Free energy of the three-state Potts ferromagnet on the NbO net with two types of bond

The infinite NbO net has sites A, B and C in each cell (x,y,z). With a bare letter meaning cell 0, the bonds of type 1 are the translates of A–B, A–B(−1,−1,0), A–C, A–C(−1,0,−1) and B–C(0,1,0); those of type 2 are the translates of B–C(0,0,−1). Each site has one of the colours a, b, c, and δᵢⱼ is 1 for equal colours and 0 otherwise. The Boltzmann weight has a factor (8/7)^δᵢⱼ for each bond of type 1 and 6^δᵢⱼ for each bond of type 2. Z sums these weights on a box of N sites with free boundaries. Bound p = lim (ln Z)/N, which is −βf per site.

Bounds are rounded outwards (lower ones down, upper ones up). Gaps and percentages come from the printed numbers.

The best product state found is uniform. By Gibbs–Bogoliubov, p is at least any state's entropy plus its mean log weight, here ln 3 + (5/9) ln(8/7) + (1/9) ln 6, so p ≥ 1.3718.

Order the sites by z, then y, then x, then letter, and write the weight as a product of one factor W per site, which depends on that site and on a few earlier ones, its shield. Summing over the last site turns its W into a number R(shield), and so on backwards, so each site multiplies Z by between min R and max R. Moving a positive factor from some sites in one W to their translates in another leaves p unchanged, and can make R more even. Each site is numbered 0, and its shield 1, 2, … is the first k of its list.
A: B(−1,−1,0), C(−1,0,−1), C(0,0,−1), B(0,−1,0), C(0,1,−1), C(−1,0,0), C(0,−1,0), C(1,1,−1), C(−1,−1,0)
B: A, C(0,0,−1), C(0,1,−1), C(1,1,−1), B(−1,0,0), C(−1,1,−1), C(1,0,−1), C(−1,0,0), B(0,−1,0)
C: A, B(0,−1,0), C(−1,0,0), C(0,−1,0), C(−1,−1,0), B, B(1,−1,0), C(1,−1,0), C(1,0,−1)
Shield states are listed up to permuting the colours.

With nothing moved, only the sites that interact with site 0 matter.
A: W = (8/7)^(δ₀₁ + δ₀₂), so R(aa) = 64/49 + 2 = 162/49, R(ab) = 2×8/7 + 1 = 23/7.
B: W = (8/7)^δ₀₁ · 6^δ₀₂, so R(aa) = 48/7 + 2 = 62/7, R(ab) = 8/7 + 6 + 1 = 57/7.
C: W = (8/7)^(δ₀₁ + δ₀₂), so R(aa) = 64/49 + 2 = 162/49, R(ab) = 2×8/7 + 1 = 23/7.
Hence 23/7 × 57/7 × 23/7 ≤ e^(3p) ≤ 162/49 × 62/7 × 162/49, and 1.492 ≤ p ≤ 1.525.

At k = 3, move factors from 1,2 of B to 0,3 of A.
A: W = (8/7)^(δ₀₁ + δ₀₂) · (25/23)^δ₀₃, so R(aaa) = 1.4197 + 2 = 3.4197, R(aab) = 1.3061 + 1.0870 + 1 = 3.3931, R(aba) = R(abb) = 1.2422 + 1.1429 + 1 = 3.3851, R(abc) = 2×1.14286 + 1.08696 ≈ 3.3727.
B: W = (8/7)^δ₀₁ · 6^δ₀₂ · (23/25)^δ₁₂, so R(aaa) = R(aab) = 1104/175 + 2×23/25 = 1426/175, R(aba) = R(abb) = R(abc) = 8/7 + 6 + 1 = 57/7.
C: W = (8/7)^(δ₀₁ + δ₀₂), so R(aaa) = R(aab) = 64/49 + 2 = 162/49, R(aba) = R(abb) = R(abc) = 2×8/7 + 1 = 23/7.
Hence, rounding outwards, 3.3726 × 57/7 × 23/7 ≤ e^(3p) ≤ 3.4197 × 1426/175 × 162/49, and 1.5008 ≤ p ≤ 1.5078.

Next, arbitrary moved factors are optimized for each side separately, the lower one by a local search. The upper bound is then the Markov entropy decomposition, which replaces the entropy per site by that of a site given its shield. Gaps are relative to Δ = p − 1.3719, the gain over uniformly random states, which is 0.131 at the midpoint of the best bounds.
k | shield states | p ≥ | p ≤ | gap/Δ | time
2 | 6 | 1.492 | 1.525 | 25% | 0.08 s
3 | 15 | 1.5015 | 1.5059 | 3.4% | 0.1 s
4 | 42 | 1.5026 | 1.5039 | 0.99% | 0.1 s
5 | 123 | 1.50293 | 1.50329 | 0.27% | 0.2 s
6 | 366 | 1.50298 | 1.50324 | 0.20% | 0.3 s
7 | 1,095 | 1.50302 | 1.50319 | 0.13% | 0.5 s
8 | 3,282 | 1.503059 | 1.503128 | 0.053% | 3 s
9 | 9,843 | 1.503079 | 1.503101 | 0.017% | 12 s

Adding C(0,0,−1) for A, C(0,1,−1) for B and C(−1,0,0) for C at k = 3 divides the gap by 7.5, while adding C(−1,0,0) for A, C(−1,1,−1) for B and B for C at k = 6 removes 28% of it. The Bethe approximation, 1.503089, is not excluded by the bounds. At k = 6, the upper bound is 1.525 with nothing moved, no better with one-site factors, 1.50329 with pairs and 1.50324 with triples, as with all factors.

The local distribution that attains the k = 9 upper bound has, uncertified, ⟨δᵢⱼ⟩ = 0.364 on type 1 and ⟨δᵢⱼ⟩ = 0.750 on type 2, against 0.333 and 0.333 in the product state. With the weight 6^(δᵢⱼ) changed to w^(δᵢⱼ), w = 100/17 gives p ≤ 1.498163 and w = 153/25 gives p ≤ 1.508064. As p is convex in ln w, with slope (1/3)⟨δᵢⱼ⟩ on type 2, chords to p ≥ 1.503079 prove 0.744 ≤ ⟨δᵢⱼ⟩ ≤ 0.756, averaged over bonds of type 2.